H, 2.7 bohr off the centre of a cavity of radius 3: a moment bootstrap for the energy, and which identities to add

An electron moves at distance a from a nucleus A of charge 1, fixed on the z axis at z = −1.35. Its distance from the point B on that axis at z = 1.35 is b, and a hard wall confines it to b ≤ 3. E is the ground-state energy. In atomic units
  H = −∇²/2 + V, with V = −1/a.
A large variational calculation gives E ≈ 0.128841 (computed). The task is to prove a lower bound without a basis set.

The configurations are |a − b| ≤ 2.7 ≤ a + b with b ≤ 3. Let c = (a² + b² − 7.29)/(2ab), the cosine of the angle between the directions to A and B. The lowest state is unique and has no nodes, so it is a function of a and b. With Δ = ∇²,
  |∇a|² = 1, |∇b|² = 1, ∇a·∇b = c, Δa = 2/a, Δb = 2/b.

Let ψ be the lowest state, ⟨X⟩ the mean of X with weight |ψ|², and g = ∇ ln ψ. For any function f, ⟨f(H − E)⟩ = 0, which after integrating by parts reads
  ⟨f|g|²/2 + f(V − E) − Δf/4⟩ = 0.
For any vector field Y, integrating by parts gives
  ⟨Y·g + div Y/2⟩ = 0,
where div(h∇v) = ∇h·∇v + hΔv. Here Y and ∇f must stay bounded near the charges, have no jumps, and grow at most like a power, so that no boundary term is left. The bootstrap keeps a few of these identities, forgets that they come from a wave function, and allows any probability distribution of the configuration and of g that satisfies them. The bound is the lowest energy of any allowed distribution. An identity that this distribution already satisfies can't improve it alone. One that it violates may not either, if other distributions tie with it. To prove a bound, add the identities with multipliers, so that f and Y become sums. Completing the square in g gives
  ⟨f(V − E) − Δf/4 + div Y/2 − |Y|²/(2f)⟩ ≤ 0, provided that f ≥ 0.
So if the function in these brackets is nowhere negative with E₀ in place of E, then (E − E₀)⟨f⟩ ≥ 0, and E ≥ E₀. “Proved” means that this was verified rigorously for all configurations by Bernstein subdivision. Proved bounds are rounded down, and the gaps and their percentages come from the bounds and E as printed. Limits are for ε → 0⁺, and a vanishing probability can still add to a mean that is large there. The distributions are rounded, so they meet even the kept identities only to within about 3% of their terms.

Each round scans a list of 28 simple identities for single additions, taking each f with its matching Y. It also looks for groups, by adding all the identities up to some degree and, if they gain, dropping the least useful in turn. It sets aside additions that gain too little, are numerically doubtful, or would bring more than 6 new identities or 17 in all. Of the rest it keeps the one with the largest estimate of ln(old gap/new gap)/(n + 1), even if another has a better bound. Here n is the number of identities added, and the gap is to the computed E. Any other additions shown are picked afterwards, and only if their bounds are worse and don't nearly tie. The tests on the distributions also come afterwards, and play no part in the choice.

Start with (1), (2) and (3):
  (1) f = 1: ⟨|g|²⟩/2 − ⟨1/a⟩ − E = 0.
  (2) Y = ∇a: ⟨∇a·g⟩ + ⟨1/a⟩ = 0.
  (3) Y = ∇b: ⟨∇b·g⟩ + ⟨1/b⟩ = 0.
With f = 1 and Y = ∇a, E ≥ −0.5 is proved, which leaves a gap of 0.63 to the computed E.
The allowed distribution with the lowest energy is about this one (computed), which no wave function has:
  probability 0.656 at a = 5.3, b = 3 (at the wall, on the side of B), with g = −∇a
  probability 0.25 at a = 0.3, b = 3 (at the wall, on the axis, on the side of A), with g = −∇a
  probability 0.094 at a = 2.5, b = 0.2 (between A and B), with g = −∇a

Round 1. Some of the candidate identities, tested on this distribution with E = −0.5:
  (4) Y = a∇a: ⟨a∇a·g⟩ + 3/2 = 0.
    Here the left side is −3.79 + 1.50 ≈ −2.29.
  (5) f = b²: ⟨b²|g|²⟩/2 − 3/2 − ⟨b²/a⟩ − E⟨b²⟩ = 0.
    Here the left side is 4.08 − 1.50 − 8.62 + 4.08 ≈ −1.96.
  (6) Y = b²∇a: ⟨b²∇a·g⟩ + ⟨b²/a⟩ + ⟨bc⟩ = 0.
    Here the left side is −8.16 + 8.62 + 2.58 ≈ 3.04.
  (7) Y = b²∇b: ⟨b²∇b·g⟩ + 2⟨b⟩ = 0.
    Here the left side is −7.78 + 5.47 ≈ −2.31.
  (8) f = b: ⟨b|g|²⟩/2 − ⟨1/b⟩/2 − ⟨b/a⟩ − E⟨b⟩ = 0.
    Here the left side is 1.37 − 0.39 − 2.88 + 1.37 ≈ −0.53.
  (9) Y = b∇a: ⟨b∇a·g⟩ + ⟨b/a⟩ + ⟨c⟩/2 = 0.
    Here the left side is −2.74 + 2.88 + 0.39 ≈ 0.53.
  (10) Y = b∇b: ⟨b∇b·g⟩ + 3/2 = 0.
    Here the left side is −2.58 + 1.50 ≈ −1.08.
Adding identities to those kept so far would give (computed):
  (4): no gain (meaning under about 1% of what is left to gain)
  (5), (6) and (7): no gain
  (10): no gain
  (7): no gain
  (4), (8), (9) and (10): E ≥ −0.29
Keep (4), (8), (9) and (10). Leaving one of them out would give, for example (computed):
  (8), (9) and (10) alone: no gain
  (4), (8) and (9) alone: no gain
With f = 1 − 0.31b and Y = (0.615 − 0.02a − 0.166b)∇a + (0.06b − 0.15)∇b, E ≥ −0.31 is proved, which leaves a gap of 0.44.

Round 2. Some of the candidate identities:
  (11) Y = ab∇b: ⟨ab∇b·g⟩ + 3⟨a⟩/2 + ⟨bc⟩/2 = 0.
  (12) f = b³: ⟨b³|g|²⟩/2 − 3⟨b⟩ − ⟨b³/a⟩ − E⟨b³⟩ = 0.
  (13) Y = b³∇b: ⟨b³∇b·g⟩ + 5⟨b²⟩/2 = 0.
  (14) Y = ab∇a: ⟨ab∇a·g⟩ + 3⟨b⟩/2 + ⟨ac⟩/2 = 0.
  (15) f = a: ⟨a|g|²⟩/2 − ⟨1/a⟩/2 − 1 − E⟨a⟩ = 0.
  (16) Y = a∇b: ⟨a∇b·g⟩ + ⟨a/b⟩ + ⟨c⟩/2 = 0.
  (17) Y = b³∇a: ⟨b³∇a·g⟩ + ⟨b³/a⟩ + 3⟨b²c⟩/2 = 0.
Adding identities to those kept so far would give (computed):
  (11): E ≥ −0.27
  (14): E ≥ −0.21
  (15) and (16): E ≥ −0.28
  (12), (13) and (17): E ≥ −0.09
Keep (12), (13) and (17). Leaving one of them out would give, for example (computed):
  (12) and (13) alone: E ≥ −0.23
  (12) and (17) alone: E ≥ −0.13
With f = 1 + 0.95b − 0.133b³ and Y = (0.713 − 0.13a + 0.6b − 0.07b³)∇a + (0.55 + 0.14b − 0.03b³)∇b, E ≥ −0.1 is proved, which leaves a gap of 0.23.

Round 3. Adding identities to those kept so far would give (computed):
  (15) and (16): E ≥ −0.077
  (14): no gain
  (5), (6) and (16): E ≥ −0.043
  (16): E ≥ −0.077
Keep (5), (6) and (16). Leaving one of them out would give, for example (computed):
  (6) and (16) alone: E ≥ −0.077
  (5) and (16) alone: E ≥ −0.075
With f = 1 − 0.997b + 0.8b² − 0.19b³ and Y = (0.73 − 0.07a − 0.67b + 0.5b² − 0.11b³)∇a + (−0.337 + 0.03a + 0.49b − 0.04b³)∇b, E ≥ −0.05 is proved, which leaves a gap of 0.18.
One more round was tried, but did not end in a better proved bound.

With 13 identities, the gap is 28% of the first one.